Ground-space overlaps and the gap of a qubit chain with a deformed cluster state

On an infinite chain with the states |0⟩, |1⟩, Ω has amplitudes ⋯A(s₁)A(s₂)⋯, where
A(0) = [[0,0], [1,1]]
A(1) = [[1,−3/2], [0,0]]
In H = Σhᵢ, each h projects 3 adjacent sites on the kernel of their density matrix in Ω. Bound the bulk gap Δ.

All bounds are rounded outwards (lower ones down, upper ones up). Percentages come from the printed bounds.

The entries of A(s₁)A(s₂)A(s₃) give the 3-site states that occur in Ω:
(1,1): −(3/2)|100⟩ − (3/2)|101⟩ − (3/2)|110⟩ + |111⟩
(1,2): −(3/2)|100⟩ + (9/4)|101⟩ − (3/2)|110⟩ − (3/2)|111⟩
(2,1): |000⟩ + |001⟩ − (3/2)|010⟩ + |011⟩
(2,2): |000⟩ − (3/2)|001⟩ − (3/2)|010⟩ − (3/2)|011⟩
They span 4 of 8 dimensions. Products of length 2 span all 2×2 matrices and 3 sites have exactly 4 zero-energy states. So on any longer stretch those differ only by their end indices, and Ω is the infinite chain's only one.

Lower bounds. Let εₘ be the least nonzero level of m consecutive terms with open ends. Terms more than 2 apart commute, so their products are ≥ 0, and ‖h‖ ≤ 1. Squaring the block and adding its translates, as Knabe did, then gives Δ ≥ (mεₘ − 2²)/(m − 2). Gosset and Mozgunov's weights j(m + 1 − j) on the terms give (275/252)(ε₉ − 123/275) at m = 9. A semidefinite program also finds a γ for which H² − γH splits into positive m-term pieces and positive distant products, so Δ ≥ γ.
m | largest matrix | εₘ ≥ | Knabe | Gosset–Mozgunov | unknowns in the program | γ | seconds
3 | 8 | 0.7280 | none | none | 24 | 0.615384 | 0.02
4 | 16 | 0.6888 | none | none | – | not run | <0.01
5 | 32 | 0.6669 | none | none | – | not run | <0.01
6 | 64 | 0.6534 | none | none | – | not run | <0.01
7 | 128 | 0.6446 | 0.102 | none | – | not run | 0.03
8 | 256 | 0.6385 | 0.184 | 0.120 | – | not run | 0.1
9 | 512 | 0.6342 | 0.243 | 0.203 | – | not run | 0.7

The transfer map E(X) = ΣA(s)XA(s)ᵀ is [[4,−6,−6,9], [0,0,0,0], [0,0,0,0], [4,4,4,4]]/4 on X₁₁,X₁₂,X₂₁,X₂₂. From (2x + 1)x²(2x − 5) = 0 its top eigenvalue is λ = 5/2, with left eigenvector L = diag(2, 3) and right R = diag(3, 2). The next in modulus is −1/2, so the correlation length is 0.621.

Inner products of n-site ground states are entries of Eⁿ:
E²: [[13,3,3,18], [0,0,0,0], [0,0,0,0], [8,−2,−2,13]]/4
E³: [[124,−6,−6,189], [0,0,0,0], [0,0,0,0], [84,4,4,124]]/16
E⁴: [[313,3,3,468], [0,0,0,0], [0,0,0,0], [208,−2,−2,313]]/16
E⁵: [[3124,−6,−6,4689], [0,0,0,0], [0,0,0,0], [2084,4,4,3124]]/64
They fix δ = ‖G_XY G_YZ − G_XYZ‖, where G projects on the zero-energy states of adjacent stretches X, Y, Z. Following Fannes, Nachtergaele and Werner, cover the chain by blocks XY of m terms, s = |X| = |Z| sites apart. Each is at least εₘ(1 − G), and those projectors add up to an operator with gap at least 1 − 2δ. Averaging over the s placements gives Δ ≥ (s/m)εₘ(1 − 2δ):
3+2+3 sites: δ ≤ 0.2, Δ ≥ (3/3)·0.7280·0.6 ≥ 0.436
3+3+3 sites: δ ≤ 0.04, Δ ≥ (3/4)·0.6888·0.92 ≥ 0.475
4+3+4 sites: δ ≤ 0.04, Δ ≥ (4/5)·0.6669·0.92 ≥ 0.490
4+4+4 sites: δ ≤ 0.008, Δ ≥ (4/6)·0.6534·0.984 ≥ 0.428
5+4+5 sites: δ ≤ 0.008, Δ ≥ (5/7)·0.6446·0.984 ≥ 0.453
5+5+5 sites: δ ≤ 0.0016, Δ ≥ (5/8)·0.6385·0.9968 ≥ 0.397
6+5+6 sites: δ ≤ 0.0016, Δ ≥ (6/9)·0.6342·0.9968 ≥ 0.421
Nachtergaele's martingale method instead sorts an excitation by the leftmost site Z at which it leaves the ground space. If YZ has n sites and m terms, X is infinite and δ√n < 1, then Δ ≥ εₘ(1 − δ√n)²/m:
∞+4+1 sites: δ ≤ 0.00784, δ√5 ≤ 0.018, Δ ≥ 0.7280·0.982²/3 ≥ 0.234
∞+5+1 sites: δ ≤ 0.00157, δ√6 ≤ 0.004, Δ ≥ 0.6888·0.996²/4 ≥ 0.170
∞+6+1 sites: δ ≤ 0.000314, δ√7 ≤ 0.001, Δ ≥ 0.6669·0.999²/5 ≥ 0.133
∞+7+1 sites: δ ≤ 0.000063, δ√8 ≤ 0.001, Δ ≥ 0.6534·0.999²/6 ≥ 0.108
∞+8+1 sites: δ ≤ 0.000013, δ√9 ≤ 0.001, Δ ≥ 0.6446·0.999²/7 ≥ 0.0919
∞+9+1 sites: δ ≤ 0.000003, δ√10 ≤ 0.001, Δ ≥ 0.6385·0.999²/8 ≥ 0.0796
∞+10+1 sites: δ ≤ 0.000001, δ√11 ≤ 0.001, Δ ≥ 0.6342·0.999²/9 ≥ 0.0703

One site has density matrix [[1,0], [0,1]]/2. A single mode Σₓe^(ikx)(Oₓ − ⟨O⟩)Ω is orthogonal to Ω, so Δ is at most its energy f/S, where f and S are the Fourier sums over all x of ⟨O₀†HOₓ⟩ and of the connected Cₓ = ⟨O₀†Oₓ⟩. Leaving out each O that repeats a bound:
O | ⟨O⟩ | C₀, C₁, C₂ | f | k | S | Δ ≤
|0⟩⟨0| | 1/2 | 1/4, −1/20, 1/100 | 3/13 | π | 3/8 | 8/13
|0⟩⟨1| | 0 | 1/2, 0, 0 | 16/13 | 0 | 1/2 | 32/13
Optimizing a plane wave of one tensor that replaces the A's on 1, 2, 3, 4, 5, 6 sites (4, 8, 16, 32, 64, 128 parameters, 0.06 s) gives Δ ≤ 8/13, 8/13, 8/13, 8/13, 8/13, 8/13 at k = π.

So 0.615384 ≤ Δ ≤ 8/13, a width of under 0.001% of the upper bound. Overlapping blocks reach 80% of the upper bound, and the martingale method 38%.